A two-dimensional donor at the focus of a hard half ellipse

Let r₁ and r₂ be the distances from z = −1 and z = 1 on the axis. An electron is kept to r₁ + r₂ < 4 and z > 0, with ψ = 0 on the boundary and H = −½∇² − 1/r₂, in effective atomic units. Enclose E, the lowest level that is odd in y, in the continuum (y, z) plane.

Bounds are rounded outwards (lower ones down, upper ones up), as are the least and greatest ratios before they are added. Gaps come from the printed numbers.

Removing the wall gives E ≥ −2/9. The disc of radius 1 about the nucleus fits inside, so a local-energy bound in it gives E ≤ 5.243. The disc of radius 2 contains the cavity, so a local-energy bound in it gives E ≥ 0.7607.

With ξ, η = (r₁ ± r₂)/2 and ψ = y f(ξ)g(η), 2r₁r₂(H − ε)ψ/ψ = α(ξ) + β(η), where
  αf = (1 − ξ²)f″ − 3ξf′ − (2εξ² + 2ξ)f,
  βg = (η² − 1)g″ + 3ηg′ + (2εη² − 2η)g.
For positive f and g that vanish at the wall, min α + min β ≥ 0 proves E ≥ ε, and max α + max β ≤ 0 proves E ≤ ε, since (H − ε)ψ/ψ then has one sign (Barta). Put ξ = 1 + t in f and η = 1 − t in g, with derivatives in t from now on. When a quotient's numerator and denominator are expanded in t^j(1 − t)^(n − j), it is a weighted mean of the ratios of their coefficients.

At ε = 2.3:
  αf = −(2t + t²)f″ − (3 + 3t)f′ − (6.6 + 11.2t + 4.6t²)f, and a finite α needs f″(1) = −2f′(1),
  f = (1 − t)(50 + t − 26t² + 3t³ + 4t⁴ − t⁵) = 50 − 49t − 27t² + 29t³ + t⁴ − 5t⁵ + t⁶,
  α = (−183 − 2.6t + 101.4t² − 33.2t³ + 10.6t⁴ − 4t⁵ − 7.2t⁶ + 4.6t⁷)/(50 + t − 26t² + 3t³ + 4t⁴ − t⁵),
  with ratios −183/50 ≈ −3.660, −1283.6/351 ≈ −3.657, −3757.2/1030 ≈ −3.648, −5970.2/1638 ≈ −3.645, −5565.2/1526 ≈ −3.647, −3039.4/834 ≈ −3.644, −905.8/248 ≈ −3.652, −113.4/31 ≈ −3.658.
  βg = −(2t − t²)g″ − (3 − 3t)g′ + (2.6 − 7.2t + 4.6t²)g, and a finite β needs g″(1) = 0,
  g = (1 − t)(7 + 4t − 2t²) = 7 − 3t − 6t² + 2t³,
  β = (27.2 + 20t − 31.8t² + 32.8t³ − 9.2t⁴)/(7 + 4t − 2t²),
  with ratios 27.2/7 ≈ 3.886, 128.8/32 ≈ 4.025, 191.4/52 ≈ 3.681, 138/36 ≈ 3.833, 39/9 ≈ 4.333.
Since −3.66 + 3.68 > 0, E ≥ 2.3.

At ε = 2.5:
  αf = −(2t + t²)f″ − (3 + 3t)f′ − (7 + 12t + 5t²)f,
  f = (1 − t)(11 + t − 7t² + 2t³) = 11 − 10t − 8t² + 9t³ − 2t⁴,
  α = (−47 + t − 3t² + 17t³ + 11t⁴ − 10t⁵)/(11 + t − 7t² + 2t³),
  with ratios −47/11 ≈ −4.273, −234/56 ≈ −4.179, −469/107 ≈ −4.383, −456/97 ≈ −4.701, −195/42 ≈ −4.643, −31/7 ≈ −4.429.
  βg = −(2t − t²)g″ − (3 − 3t)g′ + (3 − 8t + 5t²)g,
  g = (1 − t)(9 + 6t − 2t² − 2t³ + t⁴) = 9 − 3t − 8t² + 3t⁴ − t⁵,
  β = (36 + 26t + 7t² − 52t³ + 44t⁴ − 18t⁵ + 5t⁶)/(9 + 6t − 2t² − 2t³ + t⁴),
  with ratios 36/9 ≈ 4.000, 242/60 ≈ 4.033, 677/163 ≈ 4.153, 956/230 ≈ 4.157, 730/178 ≈ 4.101, 288/72 ≈ 4.000, 48/12 ≈ 4.000.
Since −4.17 + 4.16 < 0, E ≤ 2.5.

Polynomials fitted to flatten α and β do better, and are checked exactly. Numerical solutions guide the fits and each ε. The ranges are taken at ε ≈ E, and gaps are relative to the rise 2.62 above the free level. Degree 2 gave no enclosure.
degree | range of α | range of β | lower | upper | relative gap | seconds
3 | 2.2 | 0.42 | 1.9 | 3.4 | 0.57 | 0.2
4 | 0.10 | 0.22 | 2.32 | 2.46 | 0.053 | 0.1
6 | 7.9e-4 | 0.0040 | 2.3923 | 2.3943 | 7.6e-4 | 0.1
8 | 1.7e-6 | 2.3e-4 | 2.393238 | 2.393329 | 3.5e-5 | 0.2
11 | 5.0e-9 | 1.7e-6 | 2.39328245 | 2.39328315 | 2.7e-7 | 0.2
15 | 3.2e-13 | 2.4e-9 | 2.39328279594 | 2.39328279688 | 3.6e-10 | 0.3
α and β approach the separation constants −3.981 and 3.981 (uncertified).

Scaling the wall and both foci together:
focus's z | lower | upper
0.7 | 5.79742 | 5.79743
0.9 | 3.14049 | 3.14050
1 | 2.39328 | 2.39329
1.4 | 0.90646 | 0.90647